An infinite sheet of corner-sharing squares of SrH₂, with a cell of 9 bohr and model ions

The sheet has two perpendicular axes of 9 bohr, and each cell holds Sr at (0, 0, 0) and H at (1/2, 0, 0), (0, 1/2, 0), given as two fractions of those axes and a height z in bohr. The atoms are clamped model ions, with Z = 2, r_c = 1.95 for Sr, and Z = 1, r_c = 0 for H (a bare nucleus). They repel as point charges, and attract an electron by −Z[erf(2r/r_c + 2) + erf(2r/r_c − 2)]/2r. Electrons, N = 4 per cell, move in all of three-dimensional space with kinetic energy p²/2 and repulsion 1/r (atomic units). Bound the ground-state energy per cell, e, in the limit of large periodic supercells. Then do the same for a second geometry (trigonal-prismatic (1H) layer), with N = 4. That sheet has two axes of 6.8 bohr at 120°, and each cell holds Sr at (0, 0, 0) and H at (1/3, 2/3, 2.9), (1/3, 2/3, −2.9), given as two fractions of those axes and a height z in bohr.

Bounds are rounded outwards (lower ones down, upper ones up). Gaps, percentages and bounds on energy differences come from the printed numbers.

From below. Replace the repulsion by erf(r/s)/r with s = 2.5, which is smaller and has a positive Fourier transform. Its energy then lies above its tangent at any reference charge (Onsager). Neutralize each ion by Gaussian clouds ∝ exp(−r²/w²), with the charges Sr 2 (w = 3.3); H 0.8 (w = 0.56) + 0.2 (w = 0.97). The electrons become independent, and a cloud of charge q adds q erf(r/√(w² + s²))/r to its ion's potential, which makes it short-ranged:

r | 0.8 | 2 | 3 | 5 | 7
Sr | 0.42 | −0.023 | −0.16 | −0.035 | −0.0048
H | −0.83 | −0.14 | −0.034 | −0.0013 | ≈ 0

The constants per cell are −N/(s√π) = −0.9027 for the electrons' self-energy, −0.8493 for the clouds', and 0.2458 from the leftover repulsions Σqq′ erfc(d/√(w² + w′² + s²))/d between sites at distance d. They come from these pairs, at unrounded d:

pair | d | number per cell | energy
Sr–H | 4.500 | 4 | 0.2294
H–H | 6.364 | 4 | 0.0005
Sr–Sr | 9.000 | 2 | 0.0144
Sr–H | 10.06 | 8 | 0.0011
others | – | – | 0.0004

Neumann walls can only lower the levels, so cut space at a centred slab of thickness 11. Outside it the potential exceeds −0.024, so nothing there lies below the Fermi level, −0.204. Each screened ion's potential is negative from the walls on, so adding its mirror images lowers the potential inside and makes it periodic. Those bands are certified with 4299 cosine and plane waves, where a Schur complement for the others costs 0.030, and on 121 k-points, where concavity in k costs 0.0040. With both allowances they sum to at least −0.9401, and the occupied ones, with all but the farthest waves' part of that complement, are:

band | parity | near k = 0 | sampled range | electrons | energy
1 | even in z | −0.262 | −0.262 to −0.230 | 2 | −0.4893
2 | even in z | −0.204 | −0.234 to −0.204 | 2 | −0.4415
The energies total −0.9308. Concavity, the farthest waves and rounding take off another 0.0093.

From above. Take Bloch orbitals that vanish on the walls (4022 waves, periodic parts frozen around each of 36 k-points). Confining the electric field to the slab can only raise its energy (Thomson), which bounds the electrostatics by an Ewald sum over mirror images, whose cores only repel. The freezing damps exchange at separation r by no more than a factor 1 − (r/29)², and what lies beyond is negative and dropped.

trial state | kinetic | ions and Hartree ≤ | exchange ≤ | e ≤ | time
unpolarized | 1.2344 | −2.0180 | −0.9461 | −1.729 | 16 s

The lower bound depends on the clouds as follows, each with its own s. The sums list the three constants in the order above, and gaps are relative to the trial state's exchange energy.

clouds | s | constants + bands | e ≥ | gap to −1.729, over 0.9461 | time
points (w = 0) | 3.4 | −0.6638 − 0.9956 + 0.1143 − 1.0556 | −2.601 | 92% | 44 s
Sr 2 (w = 3.3); H 1 (w = 0.74) | 2.6 | −0.8680 − 0.8250 + 0.2593 − 1.0139 | −2.448 | 76% | 42 s
Sr 2 (w = 3.3); H 0.8 (w = 0.56) + 0.2 (w = 0.97) | 2.5 | −0.9027 − 0.8493 + 0.2458 − 0.9401 | −2.447 | 76% | 40 s

At fixed clouds, s trades two losses, measured here in the best trial state: the dropped repulsion erfc(r/s)/r, mirror images included, and the energy of the density's fluctuations about its mean.

s | dropped repulsion | fluctuations | constants + bands | e ≥
1.1 | 0.108 | 1.21 | −2.0516 − 1.2591 + 0.1358 − 0.0947 | −3.270
1.8 | 0.224 | 0.524 | −1.2538 − 1.0087 + 0.1799 − 0.4679 | −2.551
2.5 | 0.345 | 0.273 | −0.9027 − 0.8493 + 0.2458 − 0.9401 | −2.447
3.1 | 0.453 | 0.171 | −0.7280 − 0.7514 + 0.3199 − 1.3166 | −2.477
3.8 | 0.592 | 0.108 | −0.5939 − 0.6633 + 0.4278 − 1.7417 | −2.572

The walls can also be moved in. The spreads are the electrons' uncertified rms z.

slab | potential outside ≥ | e ≥ (Neumann) | spread | e ≤ (Dirichlet) | spread
7 | −0.17 | −2.515 | 1.20 | −1.648 | 1.05
9 | −0.064 | −2.457 | 1.16 | −1.713 | 1.20
11 | −0.024 | −2.447 | 1.12 | −1.729 | 1.30

So −2.447 ≤ e ≤ −1.729, a gap of 0.180 per electron. Per cell it is 76% of the trial exchange energy and 42% of the upper bound's size. Narrowing the slab to 7 costs 0.068 below and 0.081 above. At s = 2.5 the two losses make up 48.1% and 38.0% of the gap, and the band sum's allowances 4.7%, which leaves 9.2% for the rest.

The second sheet. With s = 2.5 and the clouds Sr 1 (w = 3.9) + 1 (w = 4); H 0.7 (w = 0.56) + 0.3 (w = 0.97), the pair terms include 0.3548 from 6 Sr–H at 4.881, 0.0004 from 1 H–H at 5.800, 0.2049 from 3 Sr–Sr at 6.800, 0.0003 from 6 H–H at 6.800 and 0.0177 from 6 Sr–H at 8.370. In a slab of 17, the floor outside is −0.0047 and the bands fill to −0.289:

band | parity | near k = 0 | sampled range | electrons | energy
1 | even in z | −0.387 | −0.387 to −0.330 | 2 | −0.7035
2 | odd in z | −0.331 | −0.331 to −0.289 | 2 | −0.6083
The energies total −1.3118. Concavity, the farthest waves and rounding take off another 0.0095.

trial state | kinetic | ions and Hartree ≤ | exchange ≤ | e ≤ | time
unpolarized | 1.2355 | −2.0112 | −0.9375 | −1.713 | 38 s

clouds | s | constants + bands | e ≥ | gap to −1.713, over 0.9375 | time
points (w = 0) | 3.2 | −0.7052 − 1.0579 + 0.0854 − 0.9583 | −2.636 | 98% | 102 s
Sr 2 (w = 3.9); H 1 (w = 0.74) | 2.5 | −0.9027 − 0.7890 + 0.5727 − 1.3044 | −2.424 | 76% | 101 s
Sr 1 (w = 3.9) + 1 (w = 4); H 0.7 (w = 0.56) + 0.3 (w = 0.97) | 2.5 | −0.9027 − 0.7882 + 0.5891 − 1.3213 | −2.424 | 76% | 76 s

s | dropped repulsion | fluctuations | constants + bands | e ≥
1.1 | 0.106 | 1.22 | −2.0516 − 1.1640 + 0.4110 − 0.3257 | −3.131
1.8 | 0.228 | 0.528 | −1.2538 − 0.9341 + 0.4824 − 0.8074 | −2.513
2.5 | 0.366 | 0.277 | −0.9027 − 0.7882 + 0.5891 − 1.3213 | −2.424
3.1 | 0.503 | 0.175 | −0.7280 − 0.6998 + 0.7106 − 1.7575 | −2.475
3.8 | 0.695 | 0.110 | −0.5939 − 0.6212 + 0.8909 − 2.2899 | −2.615

slab | potential outside ≥ | e ≥ (Neumann) | spread | e ≤ (Dirichlet) | spread
13 | −0.041 | −2.433 | 2.82 | −1.702 | 2.74
15 | −0.014 | −2.425 | 2.79 | −1.711 | 2.78
17 | −0.0047 | −2.424 | 2.78 | −1.713 | 2.80

So −2.424 ≤ e ≤ −1.713, a gap of 0.178 per electron. Per formula unit, the second energy minus the first lies between −0.695 and 0.734, though the upper bounds alone differ by 0.016.